Boundary terms in a cluster bound for the Hubbard model on the square-kagome lattice at n = 1

Spin-½ electrons move on an infinite two-dimensional lattice with sites A, B, C, D, E and F in each cell. Each cell's bonds, with the far end's cell offset in brackets, are of two types:
  α: A–B, A–C, B–D, C–D
  β: A–E, A–F, B–E, C–F, E–C(1,0), E–D(1,0), F–B(0,1), F–D(0,1)
Each site has four bonds.

  H = −Σ_bonds t T_ij + Σ_sites U d_i,

with T_ij = Σ_σ (c†_iσ c_jσ + h.c.), n_i = n_i↑ + n_i↓ and d_i = n_i↑ n_i↓. Here t = 1 and U = 16. There is n = 1 electron per site, and e is the ground-state energy per site.

Take the cluster A00 B00 C00 D00 E00 F00, with sites numbered 1 to 6 in that order. Sites are named by position, so B10 is site B of cell (1,0). Which equalities between the means of equivalent operators raise its lower bound on e most, starting from equal weights?

Bounds are rounded outwards (lower ones down, upper ones up). Gaps and percentages come from the printed numbers.

Averaging a ground state over the lattice's symmetries keeps its energy and gives equivalent terms equal means. The equivalent sites are A ~ B ~ C ~ D and E ~ F. So if a cluster operator h has the same total coefficient, for each type of term, as one cell of H − μ Σ n_i, then 6e − 6μ = ⟨h⟩, which is at least the lowest level λ of h over all sectors of particle number and Sᶻ. Each bound has its own best μ, and a cluster's means refer to a mixture of the lowest states of h with the right density. The cluster has the bonds α 12 13 24 34, β 15 16 25 36. Equal weights give
  h = −(T_12 + T_13 + T_24 + T_34) − 2(T_15 + T_16 + T_25 + T_36) + 16(d_1 + d_2 + d_3 + d_4 + d_5 + d_6) − μ[(n_1 + n_2 + n_3 + n_4 + n_5 + n_6)],
and e ≥ −0.5212 at μ ≈ 8.19. The largest sector has 400 states. Some of the means that should agree are (uncertified)
  d_1 0.041, d_2 0.028, d_4 0.012;
  T_12 0.032, T_24 0.342;
  T_15 0.613, T_25 0.701.

Upper bounds come from trial states. Uncorrelated sites, filled at random so as to minimize just the on-site terms, have energy 0. A Hartree–Fock state (local spins up to 0.49, hardly any net spin) gives e ≤ −0.1866. Separate strips holding 11/12 of the bonds, in matrix-product states of bond dimension 120, give e ≤ −0.2185. A gap is the distance from a lower bound to −0.2185, relative to the energy 0.2185 gained over the uncorrelated sites.

If operators O₁ and O₂ are equivalent in the lattice, a multiple of O₁ − O₂ may be added to h, and the best one forces ⟨O₁⟩ = ⟨O₂⟩. Below, operators are averaged over the permutations generated by (2 3)(5 6). We write S_i for the spin at i, X_ij = Σ_σ (c†_iσ c_jσ + h.c.) n_i,−σ, Y_ij = Σ_σ (c†_iσ c_jσ + h.c.)(n_i,−σ − n_j,−σ)² and S_ij = ½ c†_i σ c_j + h.c. (σ being the Pauli matrices). For the five types of operator whose means disagree most, among simple ones on up to three orbitals, imposing just the most violated relation gives
  n_2 S_1·S_3 − n_1 S_2·S_4, with mean 0.600: e ≥ −0.4668;
  S_1·S_2 − S_2·S_4, with mean 0.596: e ≥ −0.4666;
  n_5 S_1·S_3 − n_5 S_2·S_4, with mean 0.593: e ≥ −0.4667;
  n_1 S_2·S_3 − n_2 S_1·S_4, with mean 0.455: e ≥ −0.4871;
  S_2·S_3 − S_1·S_4, with mean 0.450: e ≥ −0.4873.
Each step below makes such trials and keeps the best, reoptimizing all coefficients. An arrow is a translation, and ~ another symmetry.
step | O₁ | O₂ | their sites | ⟨O₁⟩, ⟨O₂⟩ before | both after | lower bound | its rise as a share of the starting gap
1 | S_1·S_2 | S_2·S_4 | A00 B00 ~ B00 D00 | 0.188, −0.408 | 0.176 | −0.4666 | 18%
2 | n_4 S_1·S_5 | n_2 S_3·S_6 | D00 A00 E00 ~ B00 C00 F00 | −0.378, −0.482 | −0.420 | −0.4628 | 1.3%
3 | n_1 S_2·S_3 | n_2 S_1·S_4 | A00 B00 C00 ~ B00 A00 D00 | 0.180, 0.061 | 0.106 | −0.4587 | 1.4%
4 | S_5·S_13 | S_5·S_24 | E00 A00 C00 ~ E00 B00 D00 | 0.067, −0.001 | 0.032 | −0.4520 | 2.2%
5 | n_2 d_1 | n_2 d_4 | B00 A00 ~ B00 D00 | 0.037, 0.001 | 0.015 | −0.4135 | 13%
6 | X_25 | X_15 | B00 E00 ~ A00 E00 | 0.326, 0.201 | 0.246 | −0.4024 | 3.7%
7 | n_4 | n_1 | D00 ~ A00 | 1.023, 0.979 | 1.002 | −0.3829 | 6.4%
8 | Y_25 | Y_15 | B00 E00 ~ A00 E00 | 0.554, 0.472 | 0.505 | −0.3789 | 1.3%
9 | T_24 | T_12 | B00 D00 ~ A00 B00 | 0.084, 0.042 | 0.055 | −0.3765 | 0.8%
10 | X_21 | X_42 | B00 A00 ~ D00 B00 | 0.053, 0.016 | 0.051 | −0.3687 | 2.6%
11 | n_2 T_46 | n_4 T_26 | B00 D00 F00 ~ D00 B00 F00 | −0.008, −0.052 | −0.036 | −0.3681 | 0.2%
12 | X_12 | X_24 | A00 B00 ~ B00 D00 | 0.066, 0.038 | 0.073 | −0.3593 | 2.9%
13 | n_2 S_4·S_5 | n_1 S_2·S_6 | B00 D00 E00 ~ A00 B00 F00 | −0.052, −0.075 | −0.084 | −0.3592 | 0.03%
14 | n_5 d_1 | n_5 d_2 | E00 A00 ~ E00 B00 | 0.015, 0.006 | 0.012 | −0.3487 | 3.5%
15 | n_2 n_3 | n_1 n_4 | B00 C00 ~ A00 D00 | 1.011, 0.986 | 0.999 | −0.3413 | 2.4%

At step 5 the largest mismatch, 0.051 between X_21 and X_42, would have gained 0.0092, against 0.0385 for the one kept. Steps 1, 2, 3, 4, 5, 6, 8, 10, 11, 12, 13, 14 and 15 bring in operators that h did not contain. Rounded to three decimals, the final certificate, at μ = 6.723, adds to h
  0.477(S_1·S_2 − S_2·S_4) − 0.166(n_4 S_1·S_5 − n_2 S_3·S_6) + 0.034(n_1 S_2·S_3 − n_2 S_1·S_4) + 0.268(S_5·S_13 − S_5·S_24) + 12.511(n_2 d_1 − n_2 d_4) − 0.793(X_25 − X_15) + 9.216(n_4 − n_1) + 1.256(Y_25 − Y_15) + 3.598(T_24 − T_12) + 3.222(X_21 − X_42) + 0.416(n_2 T_46 − n_4 T_26) + 2.44(X_12 − X_24) + 0.06(n_2 S_4·S_5 − n_1 S_2·S_6) + 16.116(n_5 d_1 − n_5 d_2) + 3.475(n_2 n_3 − n_1 n_4).
With 0, 1, 2, … electrons the lowest levels are about 0.00, −18.38, −29.81, −36.49, −40.93, −42.385, −42.386, −42.03, −42.385, −40.38, −38.32, −35.17, 15.32. The proved minimum gives e ≥ [−42.3858 + 6.723 × 6]/6 = −0.3413.

Optimizing the weights of H's terms imposes 6 relations and gives −0.3532. Whole families, with P_ij = c†_i↑ c†_i↓ c_j↓ c_j↑ + h.c. and R_kij = c†_k↑ c†_k↓ (c_i↓ c_j↑ + c_j↓ c_i↑) + h.c., add to that:
family | more relations | lower bound | share of that gap closed
+ n_k S_i·S_j | 13 | −0.3370 | 12%
+ S_i·S_j | 4 | −0.3379 | 11%
+ n_i n_j | 4 | −0.3387 | 11%
+ S_k·S_ij | 13 | −0.3396 | 10%
+ n_i d_j | 9 | −0.3411 | 9.0%
+ d_k S_i·S_j | 13 | −0.3434 | 7.3%
+ X_ij | 9 | −0.3437 | 7.1%
+ d_k T_ij | 13 | −0.3450 | 6.1%
+ n_k n_i n_j | 4 | −0.3462 | 5.2%
+ Y_ij | 4 | −0.3473 | 4.4%
+ P_ij | 4 | −0.3475 | 4.2%
+ n_k T_ij | 13 | −0.3488 | 3.3%
+ R_kij | 13 | −0.3488 | 3.3%
+ T_ij | 2 | −0.3495 | 2.7%
+ d_i d_j | 4 | −0.3527 | 0.4%
+ the families on up to two orbitals together | 40 | −0.3248 | 21%
+ the families on up to three orbitals together | 122 | −0.3219 | 23%
The first eight families' largest mismatches at the optimized weights are n_2 S_1·S_3 0.050 against n_1 S_2·S_4 −0.430; S_1·S_2 0.047 against S_2·S_4 −0.428; n_1 n_4 1.005 against n_2 n_3 0.994; S_2·S_14 −0.011 against S_4·S_23 −0.166; n_4 d_1 0.024 against n_2 d_3 0.018; d_2 S_1·S_3 0.002 against d_1 S_2·S_4 −0.009; X_54 −0.002 against X_53 −0.087; d_1 T_45 −0.001 against d_2 T_35 −0.019.
The last row took 38 s from a warm start, and the 15 chosen relations reach 90% of its gain over their starting point.

The gap 0.1034 of the best bound splits among the terms of H by the difference of their uncertified means:
term | coefficient per site | mean in the bound | in the best trial state | part of the gap
d_i on A, B, C and D | 32/3 | 0.0198 | 0.0136 | −0.066
d_i on E and F | 16/3 | 0.0190 | 0.0131 | −0.031
T_ij on α bonds | −2/3 | 0.0631 | 0.2140 | −0.101
T_ij on β bonds | −4/3 | 0.4442 | 0.2181 | 0.301

Result: −0.3219 ≤ e ≤ −0.2185, a gap of 47%. The lower bound comes from adding the families on up to three orbitals together, by a separate certificate that is not shown. The best mean-field energy found, −0.1866, is too high by 0.0319 to 0.1353.